Conditions for an energy difference from 2-RDM bounds: 10 electrons in 8 orbitals of the triplet [C]=CS

The triplet C₂H₂S (SMILES [C]=CS, with its heavy atoms numbered from the left). Bond lengths in Å: C1–C2 1.29; C2–S 1.85. We keep 10 electrons in 8 localized ROHF/cc-pVDZ orbitals of the triplet, and freeze the other 20. Filled in the mean field: 1 = σ(C2–S), 2 = sp(S), 3 = sp(C1), 4 = π(C2–S). Half filled: 5 = p(C1) + p(C2) − p(S), 6 = p(C1). Empty: 7 = π*(C1–C2), 8 = σ*(C2–S).

H = Σ h_pq E_pq + ½ Σ (pq|rs)(E_pq E_rs − δ_qr E_ps), where E_pq = a_p†a_q + b_p†b_q, and a and b annihilate up and down electrons. Our bounds are for this finite model, defined by these rounded integrals, with h_pq = h_qp, (pq|rs) = (qp|rs) = (rs|pq) and all others zero. Repulsion integrals under 15 were replaced by their mean field. All energies are in millihartree.
h11 = −3909, h22 = −3491, h33 = −3033, h44 = −3254, h55 = −3200, h66 = −3031, h77 = −2950, h88 = −3122, h12 = −207, h13 = 17, h15 = 1, h16 = 45, h18 = −29, h24 = 26, h26 = 93, h28 = 177, h34 = 11, h35 = −21, h37 = 28, h38 = 11, h45 = −37, h46 = 1, h47 = 53, h56 = −1, h57 = 38, h58 = −2, h68 = −126, h78 = 19
(11|11) = 593, (11|22) = 360, (11|33) = 236, (11|44) = 396, (11|55) = 368, (11|66) = 297, (11|77) = 338, (11|88) = 506, (22|22) = 579, (22|33) = 150, (22|44) = 418, (22|55) = 240, (22|66) = 195, (22|77) = 192, (22|88) = 352, (33|33) = 622, (33|44) = 187, (33|55) = 344, (33|66) = 482, (33|77) = 477, (33|88) = 263, (44|44) = 420, (44|55) = 285, (44|66) = 229, (44|77) = 243, (44|88) = 363, (55|55) = 424, (55|66) = 368, (55|77) = 430, (55|88) = 377, (66|66) = 495, (66|77) = 446, (66|88) = 312, (77|77) = 515, (77|88) = 357, (88|88) = 487
(12|12) = 21, (14|14) = 32, (16|16) = 26, (18|18) = 119, (24|24) = 64, (28|28) = 37, (35|35) = 24, (36|36) = 69, (37|37) = 70, (45|45) = 56, (47|47) = 17, (48|48) = 18, (57|57) = 110, (58|58) = 15, (67|67) = 18, (68|68) = 39
(11|12) = 36, (11|16) = −40, (11|18) = 53, (11|26) = −18, (11|28) = −56, (11|38) = −15, (11|47) = −31, (11|57) = −79, (11|68) = 48, (22|16) = −52, (22|18) = −77, (22|26) = 29, (22|45) = −82, (22|47) = 17, (22|57) = −42, (22|68) = 61, (33|16) = 51, (33|18) = 29, (33|26) = −23, (33|35) = 23, (33|37) = −20, (33|38) = 19, (33|45) = 54, (33|57) = 119, (33|68) = −90, (44|12) = 19, (44|16) = −39, (44|18) = −36, (44|28) = −21, (44|45) = −52, (44|57) = −47, (44|68) = 45, (55|16) = 24, (55|18) = 74, (55|26) = −17, (55|28) = −24, (55|45) = 64, (55|47) = −26, (55|57) = −21, (66|16) = 49, (66|18) = 33, (66|26) = −24, (66|45) = 51, (66|57) = 77, (66|68) = −70, (77|16) = 42, (77|18) = 77, (77|26) = −23, (77|28) = −22, (77|45) = 78, (77|57) = 47, (77|68) = −51, (88|12) = 16, (88|16) = −18, (88|18) = 70, (88|28) = −37, (88|45) = 21, (88|47) = −29, (88|57) = −71, (88|68) = 34
(12|28) = −25, (14|24) = 20, (16|18) = 27, (16|45) = 24, (16|57) = 19, (16|68) = −24, (18|45) = 57, (18|47) = −30, (18|57) = −36, (24|25) = −29, (35|37) = 33, (35|57) = 16, (36|38) = −26, (45|47) = −20, (45|68) = −19, (47|57) = 33, (57|68) = −43

Let Δ be the energy of the lowest quintet with 10 electrons less that of the lowest triplet with 10, which is a spin gap within these orbitals. The difference of two lower bounds only estimates Δ. A rigorous window takes each lower bound against the other state's upper bound, so its width is the sum of the two gaps. Which conditions narrow it? The variational 2-RDM (two-electron reduced density matrix) lower bound, or bootstrap, is a semidefinite program. Its unknowns are the one- and two-body moments (expectation values), and it minimizes ⟨H⟩ under conditions that the true state meets. The moments that it finds, the minimizer, need not be those of any state. They can be taken real, and averaged over spin rotations. For an open shell, averaging over rotations makes the program smaller but the bound weaker. We start with the sum rules ⟨N⟩ = 10, ⟨E_pq N⟩ = 10⟨E_pq⟩ and ⟨S²⟩ = 2 for the triplet, or ⟨N⟩ = 10, ⟨E_pq N⟩ = 10⟨E_pq⟩ and ⟨S²⟩ = 6 for the quintet, and with ⟨O†O⟩ ≥ 0 for every O that removes two electrons (the P condition), adds two (Q) or moves one (G). At each step we try further conditions, going on to larger ones, up to a limit, if none gains much. We shortlist them by their results, and from that list keep for both states the cheapest that narrows the window at least two thirds as much as the best. Where a cost differs between the states we give the larger.

For orbital 1, say, α1 = a1†a1, β1 = b1†b1, α1′ = 1 − α1, n1 = E11, q1 = n1 − 1, S1 is its spin, and z1, s1 and d1 project on zero, single and double occupation. Numbers are computed in floating point unless they are called proved. Proved bounds are rounded outwards. Unproved energies and gains can be off by 1 in their last digit, as we round them so that they add up. Working uses the printed numbers, an expectation value given without working uses the unrounded moments, and a 0 may be a small number rounded.

The upper bounds come from trial states. Their main configurations are given as the number of electrons in each orbital, with their weights rounded down.
With 10 electrons, the lowest triplet eigenvector is at −19609.649, with 22221100 86.7%, 22122100 4.1%, 22212100 1.9%, 22121110 1.6%, 12212101 0.90%, 22021120 0.74%.
With 10 electrons, the lowest quintet eigenvector is at −19424.239, with 22121110 95.7%, 12121111 0.70%, 22121101 0.61%, 02121112 0.58%, 12112111 0.52%, 22121011 0.34%.
They put Δ at 185.410.

Step 1. P, Q and G leave gaps of 30.691 and 11.261. So the difference of the two lower bounds has an error of +19.430, and the window on Δ has width 41.952.

We look at the triplet. We show a few of the moments, rounded, in units of 10⁻³. We mostly pick ones that differ a lot from the trial state's, or that a test below depends on.
moment | meaning | trial state | minimizer
d7 | π*(C1–C2) doubly occupied | 11 | 56
q5 | excess electrons in orbital 5 | 74 | 252
q6 | excess electrons in p(C1) | −8 | −155
s5 | orbital 5 singly occupied | 908 | 721
q5n7 | excess electrons in orbital 5 times electrons in π*(C1–C2) | −8 | −79
S3·S7 | spin correlation of sp(C1) and π*(C1–C2) | 4 | 27
E75² | a pair from orbital 5 to π*(C1–C2) | −27 | −188
Against the trial state, the minimizer changes the terms of H that move no electrons by +48.02. Among the others, it saves most on moving a pair from orbital 5 to π*(C1–C2) (−17.67), then an electron from orbital 5 to π*(C1–C2) (−13.63), then a pair from σ(C2–S) to σ*(C2–S) (−6.45).

To find the numbered tests, we scan thousands of simple inequalities at the minimizer, and pick a few that it breaks, favouring short ones with a large estimated gain.

(1) X = α5 + β5 + α7 − 1 takes integer values, so X(X − 1) ≥ 0.
⟨½X(X − 1)⟩ = ⟨1 − α5 − β5 − α7 + α5β5 + α5α7 + β5α7⟩ = 1000 − 626 − 626 − 78 + 266 + 19 + 19 = −26, which is impossible. The trial state gives 5.5. Mixing in 26/31.5 ≈ 83% of the trial state would repair it, so alone it can close at most that much of the gap.

(2) The spin of sp(C1) can couple to π*(C1–C2) only while that holds one electron, and S3·S7 is −¾ in a singlet and ¼ in a triplet. So S3·S7 ≤ ¼ s7.
⟨¼ s7 − S3·S7⟩ = ¼(44) − 27 = −16, which is impossible. The trial state gives 3.1. So alone it can close at most 16/19.1 ≈ 84% of the gap.

We look at the quintet. The unit is now 10⁻⁴.
moment | meaning | trial state | minimizer
s3 | sp(C1) singly occupied | 9938 | 9389
s7 | π*(C1–C2) singly occupied | 9920 | 9358
z1 | σ(C2–S) empty | 70 | 140
S1·S7 | spin correlation of σ(C2–S) and π*(C1–C2) | 2 | 111
E81² | a pair from σ(C2–S) to σ*(C2–S) | −1498 | −2217
Against the trial state, the minimizer changes the terms of H that move no electrons by +21.02. Among the others, it saves most on moving a pair from σ(C2–S) to σ*(C2–S) (−8.55), then an electron from σ(C2–S) to σ*(C2–S) (−4.86), then two electrons from σ(C2–S) and π(C2–S) to orbital 5 and σ*(C2–S) (−3.62).

(3) The spin of π*(C1–C2) can couple to σ(C2–S) only while that holds one electron. So S1·S7 ≤ ¼ s1.
⟨¼ s1 − S1·S7⟩ = ¼(293) − 111 ≈ −38, which is impossible. The trial state gives 41. So alone it can close at most 38/79 ≈ 48% of the gap.

Erdahl's T1 condition is ⟨O†O + OO†⟩ ≥ 0 for any sum O of products of three annihilators. The three-body terms cancel. T2 is like T1, but for products of a creator followed by two annihilators. T2′ extends T2 by letting each of its two squares add its own single annihilators, on any of the same orbitals, to O. Braces limit O to some orbitals. Three sets in braces give the orbitals for each of O's three factors. Doublet or quartet limits O to that spin.
A condition's cost is its number of Lagrange multipliers: one for an equation or inequality, and r(r + 1)/2 for each spin block with r rows, which makes 6304 for P, Q and G. Its gain is the rise in the bound when we add it and solve again.
To search for good orbitals for a type of condition, we estimate the gains of many choices for one state, solve with up to three of the most promising, and list the best for that state. Other candidates may just take the orbitals of a numbered test. In all we solve with 16 conditions, and list 11.
condition | cost | triplet's gain | quintet's gain | error | width
(2) alone | 1 | 1.990 | 0.000 | +17.440 | 39.962
(1) alone | 1 | 1.607 | 0.000 | +17.823 | 40.345
(3) alone | 1 | 0.000 | 0.162 | +19.592 | 41.790
(1) for every choice of orbitals | 56 | 1.760 | 0.100 | +17.770 | 40.092
(2) for every choice of orbitals | 56 | 2.254 | 0.476 | +17.652 | 39.222
(3) for every choice of orbitals | 56 | 2.254 | 0.476 | +17.652 | 39.222
T2′ on {3,7} | 81 | 1.643 | 0.000 | +17.787 | 40.309
doublet T2 on {5,6,7}†{7}{3,4,5} | 171 | 2.271 | 0.007 | +17.166 | 39.674
T2 on {1,4,5,7}†{1}{2,4,5,8} | 664 | 0.620 | 2.251 | +21.061 | 39.081
doublet T1 on {3,7}{3,6,8}{1,5,6,8} | 666 | 7.586 | 2.559 | +14.403 | 31.807
T2 on {3,5,7}†{6,7}{3,5,6} | 681 | 3.465 | 0.082 | +16.047 | 38.405
We keep doublet T1 on {3,7}{3,6,8}{1,5,6,8}, and the gaps become 23.105 and 8.702.

Step 2. The triplet has the larger gap. The unit is now 10⁻³.
moment | meaning | trial state | minimizer
d7 | π*(C1–C2) doubly occupied | 11 | 39
q5 | excess electrons in orbital 5 | 74 | 188
s5 | orbital 5 singly occupied | 908 | 796
q5n7 | excess electrons in orbital 5 times electrons in π*(C1–C2) | −8 | −46
E75 | an electron from orbital 5 to π*(C1–C2) | 46 | 104

The negative eigenvalues of the whole T1 matrix, over spin orbitals, add up to −309 in those units, with most weight on products of the orbitals 557 (12%), 168 (10%), 357 (6%) and 178 (5%). Those of T2 add up to −1083, led by 5†18 (4%), 7†57 (3%), 8†68 (3%) and 6†18 (3%).

(4) X = α1′ + α5 + β5 + α7 − α8 − 1 takes integer values, so X(X − 1) ≥ 0.
⟨½X(X − 1)⟩ = ⟨1 − α1′ − α5 − β5 − α7 + 2 α8 + α1′α5 + α1′β5 + α1′α7 − α1′α8 + α5β5 + α5α7 + β5α7 − α5α8 − β5α8 − α7α8⟩ = 1000 − 23 − 594 − 594 − 62 + 2(30) + 12 + 14 + 5 − 21 + 196 + 18 + 21 − 20 − 18 − 10 = −16, which is impossible. The trial state gives 13.2. So alone it can close at most 16/29.2 ≈ 55% of the gap.

(5) The spin of p(C1) can couple to π*(C1–C2) only while that holds one electron. So S6·S7 ≤ ¼ s7.
⟨¼ s7 − S6·S7⟩ = ¼(45) − 17 = −5.75, which is impossible. The trial state gives 2.3. So alone it can close at most 5.75/8.05 ≈ 71% of the gap.

We solve with 23 conditions, and list 10. From a long list like this one we also drop some at random, but never the best of all for that state.
condition | cost | triplet's gain | quintet's gain | error | width
(4) alone | 1 | 0.333 | 0.000 | +14.070 | 31.474
(5) alone | 1 | 0.189 | 0.000 | +14.214 | 31.618
doublet T1 on {7}{3,4,5}{3,4,5,7} | 78 | 1.166 | 0.163 | +13.400 | 30.478
T2 on {5,7}†{1,6}{1,8} | 126 | 0.848 | 0.398 | +13.953 | 30.561
doublet T2 on {4,5,6,7}†{1,6}{6,8} | 406 | 1.647 | 1.251 | +14.007 | 28.909
T2′ on {1,6,8} | 606 | 0.348 | 0.488 | +14.543 | 30.971
doublet T1 on {6,7,8}{3,4,5,7}{3,5,6,8} | 1596 | 2.822 | 0.464 | +12.045 | 28.521
T1 on {1,4,5,6,7,8} | 2695 | 3.714 | 2.265 | +12.954 | 25.828
T2′ on {4,5,7,8}†{1,6}{5,6,7,8} | 3034 | 2.350 | 1.728 | +13.781 | 27.729
T1 on {6,7,8}{1,3,5,7}{3,4,5,6,7,8} | 3705 | 5.086 | 2.316 | +11.633 | 24.405
We keep T1 on {1,4,5,6,7,8}, and the gaps become 19.391 and 6.437.

Step 3. The triplet has the larger gap.
moment | meaning | trial state | minimizer
q5 | excess electrons in orbital 5 | 74 | 181
s5 | orbital 5 singly occupied | 908 | 799
s6 | p(C1) singly occupied | 983 | 896
E75 | an electron from orbital 5 to π*(C1–C2) | 46 | 98
E75² | a pair from orbital 5 to π*(C1–C2) | −27 | −103

We can ask that a few orbitals have a positive reduced density matrix, with only the electron numbers and spins that the other orbitals can complete. Its higher moments are new unknowns, shared with any other condition on those orbitals.
We solve with 15 conditions, and list 9.
condition | cost | triplet's gain | quintet's gain | error | width
T2′ on {3,5,7} | 606 | 0.310 | 0.000 | +12.644 | 25.518
density matrices of {3,4,5,7} and {3,5,6,7} | 1758 | 4.395 | 0.585 | +9.144 | 20.848
T2 on {3,5,6,7} | 2380 | 0.592 | 0.000 | +12.362 | 25.236
T2 on {1,4,5,6,7,8}†{6,8}{1,3,6,8} | 3093 | 0.689 | 0.721 | +12.986 | 24.418
T2 on {3,4,5,7}†{6,7}{3,4,5,6,8} | 3592 | 1.048 | 0.000 | +11.906 | 24.780
doublet T2 on {3,4,5,7}†{6,7,8}{1,3,4,6} | 4278 | 1.293 | 0.460 | +12.121 | 24.075
T1 on {1,3,4,5,6,7,8} | 6958 | 3.876 | 1.388 | +10.466 | 20.564
T2 on {1,5,6,7,8} | 9150 | 1.013 | 0.539 | +12.480 | 24.276
T2 on {1,3,4,5,6,7}†{5,6,7}{3,4,5,6,7} | 9486 | 1.107 | 0.013 | +11.860 | 24.708
We keep the density matrices of {3,4,5,7} and {3,5,6,7}, and the gaps become 14.996 and 5.852.

In one more step we find no promising test that differs much from the earlier ones. We solve with 7 conditions, but the one that we would keep narrows the window by only 14%. We stop without it.

For comparison, P, Q and G would leave 14.671 and 4.066 with all of T1 at a cost of 15792, or 8.775 and 1.428 with all of T2′ at a cost of 164856.

For the member of the multiplet with Sz = S, which S₊ annihilates, instead of the average over rotations, P, Q and G alone would cost 18200 and leave an energy gap of 6.693 for the triplet and 0.304 for the quintet.

For the conditions that we kept, the Lagrange multipliers write H as a constant plus terms with nonnegative expectation values (a sum-of-squares certificate, too long to print). Rounding them and the trial states, checking in exact arithmetic and rounding the result outwards proves −19624.646 ≤ E(triplet) ≤ −19609.649 and −19430.091 ≤ E(quintet) ≤ −19424.238.
So 179.558 ≤ Δ ≤ 200.408.